Free energy of a spin-1/2 Heisenberg cluster on a 3×4 cylinder

Quantum spins a, b, c, d, e, f, g, h, i, j, k, l of size 1/2 have H = ΣJ S·S′ = a·b + a·e + a·i + b·c + b·f + b·j + c·d + c·g + c·k + d·h + d·l + e·f + e·i + f·g + f·j + g·h + g·k + h·l + i·j + j·k + k·l. With ħ and Boltzmann's constant 1, bound F = −T ln Z at T = 1.

Bounds are rounded outwards (lower ones down, upper ones up), and the gaps between them come from the printed numbers.

There are 2¹² = 4096 states. With X = S(S + 1) = 3/4, the means mₙ of Hⁿ over them are m₁ = 0, m₂ = ΣJ²XX′/3 = (21×(3/4)²)/3 = 63/16 and, with four triangles, aei, bfj, cgk and dhl, m₃ = (2/3)ΣΠ(JX) − ΣJ³XX′/6 = (2/3)(4×27/64) − (189/16)/6 = −27/32. Exact integer traces give the next ones as 10845/256, −6255/256, 2826315/4096, −5616009/8192.

Adding angular momenta, b·(a + j) ≥ −1, (a·e + a·i + e·i) ≥ −3/4, c·(b + d + g + k) ≥ −3/2, f·(b + e + g + j) ≥ −3/2, (d·h + d·l + h·l) ≥ −3/4, g·h ≥ −3/4, k·(g + j + l) ≥ −5/4 and i·j ≥ −3/4, so H ≥ −33/4. Parallel spins give the ceiling 21/4.

Z/4096 is the mean over the spectrum of φ(x) = exp(−x), whose derivatives alternate in sign. A Gauss, Radau or Lobatto rule replaces the spectrum by a few weighted nodes with the same first K moments. It fixes none, one or both of those two ends as nodes, and the others are the roots of an orthogonal polynomial. By Hermite's remainder it overestimates Z if it has a node at −33/4, and otherwise underestimates it.
K = 2: Radau gives (7/128) φ(−33/4) + (121/128) φ(21/44) ≈ 209.3 + 0.6, so F ≥ −13.665.
   Radau gives (7/8) φ(−3/4) + (1/8) φ(21/4) ≈ 1.852 + 0.001, so F ≤ −8.934.
K = 3: Lobatto gives (77/3348) φ(−33/4) + 0.8935 φ(−39/140) + (97/1161) φ(21/4) ≈ 88.03 + 1.18 + 0.0004, so F ≥ −12.809.
   Gauss, from the roots of 112x² + 24x − 441, gives 0.4730 φ((−3 − 6√86)/28) + 0.5270 φ((−3 + 6√86)/28) ≈ 3.841 + 0.080, so F ≤ −9.684.
K = 4: Radau, from the roots of 4656x² − 3176x − 16341, gives (83/13615) φ(−33/4) + 0.5728 φ(−1.563) + 0.4211 φ(2.245) ≈ 23.334 + 2.734 + 0.045, so F ≥ −11.581.
   Radau, from the roots of 3696x² + 6104x − 10569, gives 0.31659 φ(−2.7076) + 0.6511 φ(1.056) + 0.03230 φ(21/4) ≈ 4.747 + 0.226 + 0.0002, so F ≤ −9.921.
K = 5: Lobatto, from the roots of 31772x² + 25583x − 98345, gives 0.002660 φ(−33/4) + 0.4069 φ(−2.207) + 0.5665 φ(1.402) + 0.02394 φ(21/4) ≈ 10.18 + 3.70 + 0.14 + 0.0001, so F ≥ −10.959.
   Gauss, from the roots of 21248x³ + 9584x² − 226552x − 19809, gives 0.16615 φ(−3.4572) + 0.63038 φ(−0.08718) + 0.20347 φ(3.093) ≈ 5.272 + 0.688 + 0.009, so F ≤ −10.104.
K = 6: Radau, from the roots of x³ − 0.7503x² − 9.843x + 3.284, gives 0.0009733 φ(−33/4) + 0.23804 φ(−2.9557) + 0.6097 φ(0.3290) + 0.1513 φ(3.377) ≈ 3.725 + 4.574 + 0.439 + 0.005, so F ≥ −10.487.
   Radau, from the roots of x³ + 2.5623x² − 7.1754x − 6.9697, gives 0.1003 φ(−3.936) + 0.53787 φ(−0.8108) + 0.34845 φ(2.184) + 0.013333 φ(21/4) ≈ 5.137 + 1.210 + 0.039 + 7×10⁻⁵, so F ≤ −10.171.

Twenty traces took 32 s. Gaps are relative to −T ln 4096 − F, which is 1.90 at the last row's midpoint, and some odd K are skipped.
K | F ≥ | F ≤ | gap
6 | −10.487 | −10.171 | 17%
7 | −10.313 | −10.204 | 5.7%
8 | −10.249 | −10.216 | 1.7%
9 | −10.2293 | −10.2207 | 0.45%
10 | −10.2245 | −10.2221 | 0.13%
12 | −10.22275 | −10.22262 | 0.0068%
14 | −10.2226519 | −10.2226473 | 0.00024%
15 | −10.22264907 | −10.22264823 | 4.4×10⁻⁵%
For the lower bound at K = 6, the bond-by-bond floor −63/4 gives −13.115, and the floor −6.45 from a certified diagonalization gives −10.325.

The susceptibility has χT = tr M²e^(−H/T)/Z, with M = ΣSᶻ. The same rules bound that trace, on the spectrum weighted by M², and it is divided by the opposite bound on Z. The mean of M² over all states is ΣX/3 = 3, that of M²H is (2/9)ΣJXX′ = 21/8, and higher powers of H give 111/8, 3681/128, 42069/256, 958341/2048. With K = 12:
T | F ≥ | F ≤ | χT ≥ | χT ≤
4 | −33.770 | −33.769 | 2.407 | 2.408
2 | −17.630 | −17.629 | 1.934 | 1.935
1 | −10.223 | −10.222 | 1.287 | 1.288
1/2 | −7.41 | −7.35 | 0.60 | 0.79
1/4 | −7.44 | −6.42 | 0.004 | no useful bound